Is (d, K⁺, μ⁻) bound?

With rounded mass ratios and Coulomb forces alone, (d, K⁺, μ⁻) has masses 18, 14/3 and 1 and charges 1, 1 and −1. In the 3D continuum (ħ = 1),
H = p₁²/36 + 3p₂²/28 + p₃²/2 + 1/r₁₂ − 1/r₁₃ − 1/r₂₃.
E is the bottom of the spectrum at zero total momentum.

Final and intermediate bounds are rounded outwards (lower ones down, upper ones up), with their coefficients rounded in the safe direction. Percentages come from the printed numbers.

1. The threshold. The atom 13 has reduced mass 18/19 and energy −9/19 and the atom 23 has reduced mass 14/17 and energy −7/17, so binding means E < −9/19 ≈ −0.47368.

2. One exponential. Any state's mean energy bounds E from above. Put r₁₂ = x + y, r₁₃ = x + z, r₂₃ = y + z, with volume r₁₂r₁₃r₂₃ dx dy dz. For the weight exp(−αx − βy − γz), let Π = αβγ. In units of 1/Π³, the overlap (the integral of 1) is 2(α + β + γ)(αβ + αγ + βγ) − 4Π, and the integral of 1/r₁₂ is 2α²β² + (α + β + γ)Π. By parts, ψ = e^(−F) has ⟨p²⟩ = ⟨∇²F⟩/2. Between two exponentials with exponents a, b and a′, b′ at a particle, its p² gives (a + b)(a′ + b′) − (ab′ + a′b)(1 − cos θ), with θ the angle there, and the integral of 1 − cos θ₁ is 4α²(β + γ). Take ψ = exp(−r₁₂/2 − 13r₁₃/2).
ψ² has (α, β, γ) = (14, 1, 13), Π = 182 and overlap 2·28·209 − 4·182 = 10976. 1/r₁₂ gives 2·14² + 5096 = 5488, 1/r₁₃ gives 2·182² + 5096 = 71344 and 1/r₂₃ gives 2·13² + 5096 = 5434.
Then p₁² gives (1/2)·5488 + (13/2)·71344 = 466480, p₂² gives (1/2)·5488 = 2744 and p₃² gives (13/2)·71344 = 463736. The kinetic energy is (1/36)·466480 + (3/28)·2744 + (1/2)·463736 = 2206078/9 and the net attraction is −5488 + 71344 + 5434 = 71290.
Multiplying the exponents by λ gives ⟨H⟩ ≤ 22.3324λ² − 6.49508λ. At λ ≈ 0.1454, E ≤ −6.49508²/(4·22.3324) ≤ −0.47225. That is 0.30% above −9/19.

3. Two exponentials. Take ψ = φ + 2χ/3, with φ = exp(r₁₂ − 5r₁₃ − 7r₂₃) and χ = exp(−r₁₂ − 8r₁₃).
φ² has (α, β, γ) = (8, 12, 24), Π = 2304 and overlap 2·44·576 − 4·2304 = 41472. 1/r₁₂ gives 2·96² + 101376 = 119808, 1/r₁₃ gives 2·192² + 101376 = 175104 and 1/r₂₃ gives 2·288² + 101376 = 267264.
Then p₁² gives −119808 + 5·175104 = 755712, p₂² gives −119808 + 7·267264 = 1751040 and p₃² gives 5·175104 + 7·267264 = 2746368. The kinetic energy is (1/36)·755712 + (3/28)·1751040 + (1/2)·2746368 = 11072512/7 and the net attraction is −119808 + 175104 + 267264 = 322560.
φχ has (α, β, γ) = (13, 7, 20), Π = 1820 and overlap 2·40·491 − 4·1820 = 32000. 1/r₁₂ gives 2·91² + 72800 = 89362, 1/r₁₃ gives 2·260² + 72800 = 208000 and 1/r₂₃ gives 2·140² + 72800 = 112000. The three 1 − cos θ give 18252, 6468 and 32000.
Then p₁² gives 36·32000 + 3·18252 = 1206756, p₂² gives 6·32000 − 7·6468 = 146724 and p₃² gives 96·32000 − 56·32000 = 1280000. The kinetic energy is (1/36)·1206756 + (3/28)·146724 + (1/2)·1280000 = 4824690/7 and the net attraction is −89362 + 208000 + 112000 = 230638.
χ² has (α, β, γ) = (18, 2, 16), Π = 576 and overlap 2·36·356 − 4·576 = 23328. 1/r₁₂ gives 2·36² + 20736 = 23328, 1/r₁₃ gives 2·288² + 20736 = 186624 and 1/r₂₃ gives 2·32² + 20736 = 22784.
Then p₁² gives 23328 + 8·186624 = 1516320, p₂² gives 23328 and p₃² gives 8·186624 = 1492992. The kinetic energy is (1/36)·1516320 + (3/28)·23328 + (1/2)·1492992 = 5537808/7 and the net attraction is −23328 + 186624 + 22784 = 186080.
Relative to φ², the other two have the weights (4/3)·(576/455)³ ≈ 2.705029 and (4/9)·4³ = 256/9. The sums are about 791584.9 for the norm, 25949040 for the kinetic energy and 6239385 for the attraction.
Multiplying the exponents by λ gives ⟨H⟩ ≤ 32.7812λ² − 7.88214λ. At λ ≈ 0.1202, E ≤ −7.88214²/(4·32.7812) ≤ −0.47380.

Result: E ≤ −0.47380. The system is bound by at least 0.47380 − 9/19 ≥ 0.00011, or about 0.023% of the atom's binding energy, which step 2's state missed. A large basis gives −0.49103 (uncertified), so the proof finds about 0.63% of the binding.
Step 3's state has ⟨1/r₁₂⟩ ≤ 0.156, ⟨1/r₁₃⟩ ≈ 0.918 and ⟨1/r₂₃⟩ ≈ 0.185. So it stays below −9/19 while the coefficient of 1/r₁₂ is under 1 + 0.00011/0.156 ≥ 1.00070.